Order of two Bloch levels at Γ in a tetragonal lattice with space group P4/nmm

A particle in the infinite continuum has H = −∇² + V, with

V = −0.3 C₁ + 0.4 C₂ + 0.3 C₃
C₁ = cos z
C₂ = sin x sin y
C₃ = sin x sin z + sin y sin z

The coordinates are the phases bᵢ·r of the cell's reciprocal basis, so ∇² = ∂x² + ∂y² + 1.5∂z², with energies in units of ħ²b₁²/2m. Reciprocal vectors G = (h, j, l) have integer entries, and |G|² = h² + j² + 1.5l².

At Bloch vector k = (0, 0, 0), sector A is even under (x, y, z) → (−x + π, y, z), and odd under (−y + π, −x + π, z) and (x + π, y + π, −z). Sector B is even under (−x + π, y, z) and (y, x, z), and odd under (x + π, y + π, −z). Bound their lowest levels, E_A and E_B, and Δ = E_B − E_A.

Bounds are rounded outwards (lower ones down, upper ones up). Percentages and bounds on Δ come from the printed numbers.

Term by term V ≥ −(0.3×1 + 0.4×1 + 0.3×2) = −1.3, and subdividing the cell proves V ≥ v = −0.701.

Sector A has symmetrized waves of kinetic energy 1, 2.5, 5, …, of which seven are needed.

function | kinetic energy t | mean square
f₁ = sin x − sin y | 1 | 1
f₂ = sin x cos z − sin y cos z | 2.5 | 1/2
f₃ = cos 2x sin y − sin x cos 2y | 5 | 1/2
f₄ = cos 2x sin z − cos 2y sin z | 5.5 | 1/2
f₅ = cos 2x sin y cos z − sin x cos 2y cos z | 6.5 | 1/4
f₆ = sin x cos 2z − sin y cos 2z | 7 | 1/2
f₇ = cos 2x sin 2z − cos 2y sin 2z | 10 | 1/2

C₁f₁ = f₂
C₂f₁ = −(1/2) f₁ − (1/2) f₃
C₃f₁ = −(1/2) f₄
Vf₁ = −0.2 f₁ − 0.3 f₂ − 0.2 f₃ − 0.15 f₄
C₁f₂ = (1/2) f₁ + (1/2) f₆
C₂f₂ = −(1/2) f₂ − (1/2) f₅
C₃f₂ = −(1/4) f₇
Vf₂ = −0.15 f₁ − 0.2 f₂ − 0.2 f₅ − 0.15 f₆ − 0.075 f₇

So f₁ has energy θ = 1 − 0.2 = 0.8, and squared couplings (after normalization) w₂ = 0.3²/2 = 0.045, w₃ = 0.2²/2 = 0.02 and w₄ = 0.15²/2 = 0.01125. Orthogonal to f₁ and f₂, H ≥ t + v ≥ 5 − 0.701 = 4.299. So E = 0.7621 is a lower bound if the Schur complement of H − E on f₁ and f₂ is nonnegative. Each other function lowers that by at most the product of its couplings over t + v − E, which leaves [[a, b], [b, c]], with
a = 0.0379 − 0.02/3.5369 − 0.01125/4.0369 ≥ 0.02945
c = 0.76895 − 0.01/5.0369 − 0.01125/5.5369 − 0.0028125/8.5369 ≥ 0.7646
b = −0.15
As a > 0 and ac ≥ b², E_A ≥ 0.7621. From above, f₁ + u f₂ has energy (0.8 − 0.3 u + 1.15 u²)/(1 + 0.5 u²), and u = 0.2 gives E_A ≤ 0.7706.

Sector B starts at t = 1, 1.5, 2.5, …, of which eight are needed.

function | t | mean square
g₁ = sin x + sin y | 1 | 1
g₂ = sin z | 1.5 | 1/2
g₃ = sin x cos z + sin y cos z | 2.5 | 1/2
g₄ = sin x sin y sin z | 3.5 | 1/8
g₅ = cos 2x sin y + sin x cos 2y | 5 | 1/2
g₆ = cos 2x sin z + cos 2y sin z | 5.5 | 1/2
g₇ = sin 2z | 6 | 1/2
g₈ = sin x cos 2z + sin y cos 2z | 7 | 1/2

C₁g₁ = g₃
C₂g₁ = (1/2) g₁ − (1/2) g₅
C₃g₁ = g₂ + 2 g₄ − (1/2) g₆
Vg₁ = 0.2 g₁ + 0.3 g₂ − 0.3 g₃ + 0.6 g₄ − 0.2 g₅ − 0.15 g₆
C₁g₂ = (1/2) g₇
C₂g₂ = g₄
C₃g₂ = (1/2) g₁ − (1/2) g₈
Vg₂ = 0.15 g₁ + 0.4 g₄ − 0.15 g₇ − 0.15 g₈

Here θ = 1 + 0.2 = 1.2, and w₂ = 0.3²/2 = 0.045, w₃ = 0.3²/2 = 0.045, w₄ = 0.6²/8 = 0.045, w₅ = 0.2²/2 = 0.02 and w₆ = 0.15²/2 = 0.01125. Keeping g₁ and g₂, with E = 1.026 below 2.5 − 0.701:
a = 0.174 − 0.045/0.773 − 0.045/1.773 − 0.02/3.273 − 0.01125/3.773 ≥ 0.0813
c = 0.237 − 0.02/1.773 − 0.01125/4.273 − 0.01125/5.273 ≥ 0.2209
|b| = |0.15 − 0.03/1.773| ≤ 0.1331
As a > 0 and ac ≥ b², E_B ≥ 1.026. From above, g₁ + u g₂ has energy (1.2 + 0.3 u + 0.75 u²)/(1 + 0.5 u²), and u = −0.73 gives E_B ≤ 1.091.

So far 0.2554 ≤ Δ ≤ 0.3289, which already puts A lower. Now let P project on a sector's n functions of least kinetic energy, listed above or not. Ritz's upper bound ignores the rest. Schur's lower bound keeps the couplings to them, but lowers V to −0.701 among them. Aronszajn's lowers W = V + 0.701 ≥ 0 to WP(PWP)⁻¹PW, and also bounds the second level, which Temple's inequality needs.

sector | n | Ritz (upper) | Schur | Aronszajn | Temple | (upper − best lower)/splitting | time
A | 1 | 0.800 | 0.748 | 0.753 | 0.732 | 16% | 4 ms
A | 3 | 0.7659 | 0.7631 | 0.7631 | 0.7585 | 0.96% | 4 ms
A | 7 | 0.763531 | 0.763503 | 0.763504 | 0.763378 | 0.0092% | 4 ms
A | 16 | 0.76350594 | 0.76350591 | 0.76350591 | 0.76350573 | 1.0×10⁻⁵% | 11 ms
B | 1 | 1.20 | 0.69 | 0.74 | no bound | 157% | 5 ms
B | 3 | 1.069 | 1.052 | 1.052 | 0.972 | 5.8% | 4 ms
B | 7 | 1.05727 | 1.05652 | 1.05653 | 1.04918 | 0.25% | 5 ms
B | 16 | 1.0566333 | 1.0566307 | 1.0566307 | 1.0565711 | 0.00089% | 6 ms

Hence 0.29312476 ≤ Δ ≤ 0.29312739, and A is lower. Among all the levels at this k (uncertified), E_A is band 2 and E_B is band 5.

First-order perturbation theory gives Δ = 0.4. Second order gives 0.8 − 0.045/1.5 − 0.02/4 − 0.01125/4.5 ≈ 0.7625 for A, which is provably too low, by about 0.34% of |Δ|. For B it gives 1.2 − 0.045/0.5 − 0.045/1.5 − 0.045/2.5 − 0.02/4 − 0.01125/4.5 ≈ 1.0545, which is provably too low, by about 0.73% of |Δ|.

Against E_B ≈ 1.056631 (from a more precise calculation), at n = 7 the Ritz value, 1.057270, is 0.000639 too high and the Schur bound, 1.056520, is 0.000111 too low. The omitted part of the state has mean kinetic energy 7.1 and mean potential 0.21 (uncertified), where the bound assumes −0.701. Giving every omitted function the least of their kinetic energies, 6.5, makes the Schur bound 1.056411, which multiplies its error by 2.0. Using the floor −1.3 instead makes the Schur bound 1.056425, which multiplies its error by 1.9.